Choosing moments to bound the energy of a C₁₀H₁₀ hydrocarbon with one triangle in the Pariser–Parr–Pople model

The molecule is C₁₀H₁₀, with the SMILES C=CC(C=C)=CC1=CC1=C. Its 10 carbons, numbered in that order, have one π orbital each, and the 10 bonds are 1–2–3–4–5, 6–7–8–9–10, 3–6 and 7–9. The Hamiltonian is H = −t Σ hᵢⱼ + U Σ nᵢ↑nᵢ↓ + Σ Vᵢⱼ(nᵢ − 1)(nⱼ − 1), where hᵢⱼ = Σσ (c†ᵢσ cⱼσ + h.c.) hops along a bond. Here t = 2.4 eV and U = 11.26 eV. The geometry is idealized as flat, with bonds of 1.4 Å, regular rings, radial bonds from the rings and 120° angles in the chains; 1–2–3–4, 6–3–4–5, 2–3–6–7 and 3–6–7–9 are trans. The last sum has each pair of atoms once. At r Å apart, Vᵢⱼ is Ohno's form U/√(1 + (Ur/14.4)²) rounded to 0.01 eV, which at the shortest distances gives 7.59 eV at 1.40 Å, 5.25 eV at 2.425 Å and 4.81 eV at 2.705 Å.

E₀ is the lowest energy of this finite lattice model with 10 π electrons. Which of 12 families of constraints raise a lower bound on it most?

Bounds are rounded outwards (lower ones down, upper ones up), and in the table of candidates, shares between 1.5% and 2% are rounded down. Unless stated otherwise, gaps and percentages come from the printed numbers.

The Hückel levels are −5.682, −4.511, −2.400, −1.747, −0.536, 0.834, 2.400, 3.041, 3.677 and 4.924 eV, so 10 free electrons close a shell below a gap of 1.370 eV, at a total of −29.75 eV. With the interaction, the best determinant found, which breaks spin symmetry with |n↑ − n↓| up to 0.38, gives E₀ ≤ −19.2621 eV, and a Lanczos vector of spin 0 over 63,504 determinants gives E₀ ≤ −20.8280 eV. Their difference, 1.5659 eV, serves as the correlation energy.

A ground state makes the matrix ⟨A†B⟩ positive semidefinite for A, B in any list of operators, and has ⟨A†(Σnᵢ − 10)⟩ = 0, so the least ⟨H⟩ under these conditions is a lower bound. The first list has 1, cᵢσ, nᵢ, nᵢ↑nᵢ↓, cᵢ↑cᵢ↓, the spins Sᵢ and their adjoints. Averaging over spin rotations leaves 335 unknown moments, and the bound is −29.2253 eV. No state has the optimal moments found. They make atom 2 empty, single and double with probabilities p₀ = 0.000, p₁ = 1.000 and p₂ = 0.000, for which Cauchy–Schwarz limits √(⟨h₁₂⟩² + ⟨h₂₃⟩²) to √(8p₁)(√p₀ + √p₂) = 0.00, yet they have √(1.736² + 0.920²) = 1.96.

At atom 3 the equations of motion are
  [c₃↑, H] = −2.4c₂↑ − 2.4c₄↑ − 2.4c₆↑ + 11.26n₃↓c₃↑ + φc₃↑,
  [n₃↓c₃↑, H] = 11.26n₃↓c₃↑ + φn₃↓c₃↑ − 2.4(n₃↓c₂↑ − S⁻₃c₂↓ + c†₂↓c₃↑c₃↓) − 2.4(n₃↓c₄↑ − S⁻₃c₄↓ + c†₄↓c₃↑c₃↓) − 2.4(n₃↓c₆↑ − S⁻₃c₆↓ + c†₆↓c₃↑c₃↓),
where φ = 7.59(n₂ − 1) + 7.59(n₄ − 1) + 7.59(n₆ − 1) + 5.25(n₁ − 1) + … is the potential of the other atoms.
They suggest some of these 12 candidates, each taken together with adjoints, spin-rotated images and i ↔ j:
- Hubbard operators: nᵢ↓cᵢ↑ on the 10 atoms
- bond hops: c†ᵢσ cⱼσ′ on the 10 bonds
- bond pairs: cᵢσ cⱼσ′ on the 10 bonds
- spin-dressed electrons: Sᶻᵢcⱼ↑ + S⁻ᵢcⱼ↓ on the 10 bonds
- charge-dressed electrons: nᵢcⱼ↑ on the 10 bonds
- pair-dressed holes: c†ⱼ↓cᵢ↑cᵢ↓ on the 10 bonds
- electron triples: cᵢ↑cᵢ↓cⱼ↑ on the 10 bonds
- assisted hops: Σσ (nᵢ,−σ − ½)c†ᵢσ cⱼσ on the 10 bonds
- distant charge dressings: nᵢcₖ↑ on the 10 pairs i, k two bonds apart
- distant hops: c†ᵢσ cₖσ′ on the 10 pairs i, k two bonds apart
- two-site density matrices: ρ ⪰ 0 on the 10 bonds
- three-site density matrices: ρ ⪰ 0 on the 11 connected triples

Each round tries every candidate left. The table gives the share of the remaining gap that it closes, and the best is kept. A row ends when its family is kept. We stop after five rounds. Figures for sets whose bounds aren't printed use unrounded values.

candidate | round 1 | round 2 | round 3 | round 4 | round 5
Hubbard operators | 57% | 4% | 4% | 3% | 5%
bond hops | 88%
bond pairs | 41% | 15% | 12% | 1.8% | 1.5%
spin-dressed electrons | 0% | 7% | 12% | 19%
charge-dressed electrons | 48% | 7% | 1% | 0.3% | 7%
pair-dressed holes | 39% | 7% | 2% | 0.1% | 9%
electron triples | 0% | 1% | 1.7% | 0.5% | 1%
assisted hops | 36% | 23% | 18% | 17% | 12%
distant charge dressings | 2% | 0.1% | 0.1% | <0.1% | 7%
distant hops | 2% | 38%
two-site density matrices | 30% | 10% | 6% | 0% | 0%
three-site density matrices | 68% | 34% | 25%

round | added | moments | largest block | seconds for the kept set | E₀ ≥ | gap/correlation energy
1 | bond hops | 756 | 40 | 0.9 | −21.8497 | 65%
2 | distant hops | 1422 | 60 | 3.9 | −21.4600 | 40%
3 | three-site density matrices | 2058 | 60 | 8.8 | −21.3014 | 30%
4 | spin-dressed electrons | 2260 | 60 | 11 | −21.2102 | 24%
5 | assisted hops | 3312 | 100 | 26 | −21.1628 | 21%

The spin-dressed electrons work together with the bond hops: they raise the bound by under 0.001 eV in round 1, but by 0.075 eV in round 2. Once the bond hops are in, the gain from three-site density matrices falls from 5.693 eV to 0.348 eV. Leaving one family out of the final set multiplies its gap by 5.0 (bond hops), 1.33 (distant hops), 1.36 (three-site density matrices), 1.18 (spin-dressed electrons) and 1.14 (assisted hops).

Here are some uncertified moments of the optima found, beside the trial state's. Some spin correlations are left out.

moment | round 1 | round 2 | round 5 | trial state
⟨n₁⟩ | 0.995 | 0.991 | 0.991 | 0.988
⟨n₂⟩ | 1.008 | 1.007 | 1.003 | 1.005
⟨n₃⟩ | 0.968 | 0.979 | 0.989 | 0.987
⟨n₄⟩ | 1.017 | 1.014 | 1.009 | 1.010
⟨n₅⟩ | 0.999 | 0.994 | 0.991 | 0.988
⟨n₆⟩ | 1.092 | 1.069 | 1.038 | 1.025
⟨n₇⟩ | 0.897 | 0.904 | 0.937 | 0.937
⟨n₁↑n₁↓⟩ | 0.144 | 0.144 | 0.148 | 0.151
⟨n₂↑n₂↓⟩ | 0.183 | 0.174 | 0.187 | 0.185
⟨n₃↑n₃↓⟩ | 0.174 | 0.163 | 0.187 | 0.188
⟨n₄↑n₄↓⟩ | 0.187 | 0.178 | 0.189 | 0.186
⟨n₅↑n₅↓⟩ | 0.145 | 0.144 | 0.146 | 0.149
⟨n₆↑n₆↓⟩ | 0.224 | 0.193 | 0.189 | 0.193
⟨n₇↑n₇↓⟩ | 0.145 | 0.135 | 0.161 | 0.168
⟨h₁₂⟩ | 1.618 | 1.622 | 1.646 | 1.701
⟨h₂₃⟩ | 0.924 | 0.899 | 0.856 | 0.766
⟨h₃₄⟩ | 0.920 | 0.894 | 0.852 | 0.757
⟨h₃₆⟩ | 1.294 | 1.264 | 1.306 | 1.393
⟨h₄₅⟩ | 1.618 | 1.622 | 1.646 | 1.702
⟨h₆₇⟩ | 1.111 | 1.035 | 1.007 | 0.893
⟨h₇₈⟩ | 1.231 | 1.302 | 1.384 | 1.491
⟨S₁·S₂⟩ | – | – | −0.407 | −0.426
⟨S₂·S₃⟩ | – | – | −0.128 | −0.093
⟨S₃·S₄⟩ | – | – | −0.128 | −0.092
⟨S₃·S₆⟩ | – | – | −0.280 | −0.294
⟨S₄·S₅⟩ | – | – | −0.409 | −0.430
⟨S₆·S₇⟩ | – | – | −0.184 | −0.128

With the multipliers checked in interval arithmetic, the families kept give −21.1628 ≤ E₀ ≤ −20.8280 eV. For the plain Hubbard model on the same graph, in units of t, here is the bracket with the first list and Hubbard operators, and the share of it that one more family closes.

model | Hubbard, U = 1t | Hubbard, U = 2t | Hubbard, U = 4t
E₀ ≤ | −10.058 | −8.154 | −5.538
E₀ ≥ | −10.227 | −8.664 | −6.530
bond hops | 8% | 20% | 22%
bond pairs | 0% | 0% | 1%
spin-dressed electrons | 61% | 63% | 63%
charge-dressed electrons | 29% | 26% | 22%
pair-dressed holes | 20% | 14% | 10%
electron triples | 0% | 0% | 0%
assisted hops | 0% | 1% | 5%
distant charge dressings | 14% | 7% | 3%
distant hops | 0% | 0% | 0%
two-site density matrices | 1% | 2% | 2%
three-site density matrices | 32% | 42% | 47%